The third electron miniband of an InGaAs-based superlattice with four layers in 15.3 nm

At zero in-plane momentum, an electron's envelope u(z) has H = −(d/dz) p (d/dz) + V, with p = (38.1/m) meV nm² for a relative mass m. These model layers repeat without end:

layer | material | d (nm) | V (meV) | m
1 | In0.52Al0.48As | 0.8 | 520 | 0.075
2 | In0.53Ga0.47As | 7 | 0 | 0.043
3 | In0.52Al0.48As | 2.5 | 520 | 0.075
4 | In0.53Ga0.47As | 5 | 0 | 0.043

Enclose miniband 3 for all Bloch vectors, in meV.

All bounds are rounded outwards (lower ones down, upper ones up). Widths, gaps and percentages come from the printed bounds.

A free (Neumann) cut lets u jump, so it can only lower the levels. A hard (Dirichlet) one forces u = 0, and can only raise them. Neither leaves any dependence on the Bloch vector. Cutting all four interfaces leaves boxes with levels V + p(jπ/d)², from j = 0 if free and j = 1 if hard. Here p ≈ 508.0, 886.0, 508.0, 886.0 and pπ²/d² ≈ 7834, 178.5, 802.2, 349.8. Rounded outwards, the free levels start 0, 0, 178, 349 and the hard ones 179, 350, 714, 1323.

Cutting through the middles of layers 1 and 3 leaves two wells.

between layers | lowest free levels ≥ | lowest hard levels ≤
1 and 3 | 55.1, 265.0, 646.4 | 105.8, 431.4, 988.7
3 and 1 | 81.8, 412.2 | 175.0, 723.5

Sorted, these put miniband 3 in [265.0, 431.4] and miniband 4 above 412.2, which doesn't separate them.

Each level is certified by a count. A layer's solution with end values u and w gives ⟨H − E⟩ = a(u² + w²) − 2buw, where q = √(|E − V|/p), a = pq cot qd and b = pq/sin qd (hyperbolic if E < V). Adding these forms gives an exact Schur complement, a cyclic matrix in which neighbouring interfaces couple by −b (the last by +b if u is antiperiodic). So the levels below E number Σ ⌊qd/π⌋, over layers with E > V, plus that matrix's negative pivots (Wittrick–Williams).

By Floquet theory the bottom of miniband 3 is the third periodic level. At E = 309, with p and q unrounded in the later columns:

layer | E − V | q | qd | a | b
1 | −211 | 0.6445 | 0.516 | 690.29 | 607.72
2 | 309 | 0.5905 | 4.134 | 341.76 | −624.97
3 | −211 | 0.6445 | 1.611 | 354.58 | 136.15
4 | 309 | 0.5905 | 2.953 | −2737.22 | 2786.79

From the interface before layer 1, the diagonal is −2046.93, 1032.05, 696.34, −2382.64 and the corner entry −2786.79. These rounded entries have pivots −2047, 1212, 374, 0.92, of the same signs as the exact ones, so the count is 1 + 1 = 2 and the bottom is above 309.

The top of miniband 3 is the third antiperiodic level. At E = 348:

layer | E − V | q | qd | a | b
1 | −172 | 0.5819 | 0.466 | 680.22 | 612.63
2 | 348 | 0.6267 | 4.387 | 187.39 | −586.06
3 | −172 | 0.5819 | 1.455 | 329.68 | 145.98
4 | 348 | 0.6267 | 3.134 | −68716.89 | 68719.14

From the interface before layer 1, the diagonal is −68036.67, 867.61, 517.07, −68387.21 and the corner entry 68719.14. These rounded entries have pivots −68037, 873, 124, −3.8, of the same signs as the exact ones, so the count is 1 + 2 = 3 and the top is below 348.

Bisecting on the same count gives the levels for each choice of cut:

cut at | bottom ≥ | top ≤ | excess over the last row's width | time
every interface | 178 | 714 | 1279% | –
every barrier | 265.0 | 431.4 | 328% | 0.3 s
middle of layer 1 only | 280 | 401 | 211% | 66 ms on average
middle of layer 2 only | 151 | 348 | 407% | –
middle of layer 3 only | 306.6 | 351.5 | 16% | –
middle of layer 4 only | 143 | 486 | 782% | –
no cut | 309.04 | 347.91 | – | 38 ms

The free cut in layer 1 loses about 29 at the bottom. Adding γu² just after it and subtracting γu² just before it changes nothing in the uncut crystal, but makes the bound 299.71 at γ = 140, 309.04 at γ = 290 and 259.90 at γ = 580 meV nm. These γ are chosen from the uncut crystal's edge state, as about half, once and twice its p(du/dz)/u ≈ 288 there.

With no cut, the bottom is also at most 309.05 and the top at least 347.90, so the width lies in [38.85, 38.87]. Miniband 2 ends in [142.16, 142.17], so the gap below lies in [166.87, 166.89]. Miniband 4 starts in [503.85, 503.86], so the gap above lies in [155.94, 155.96].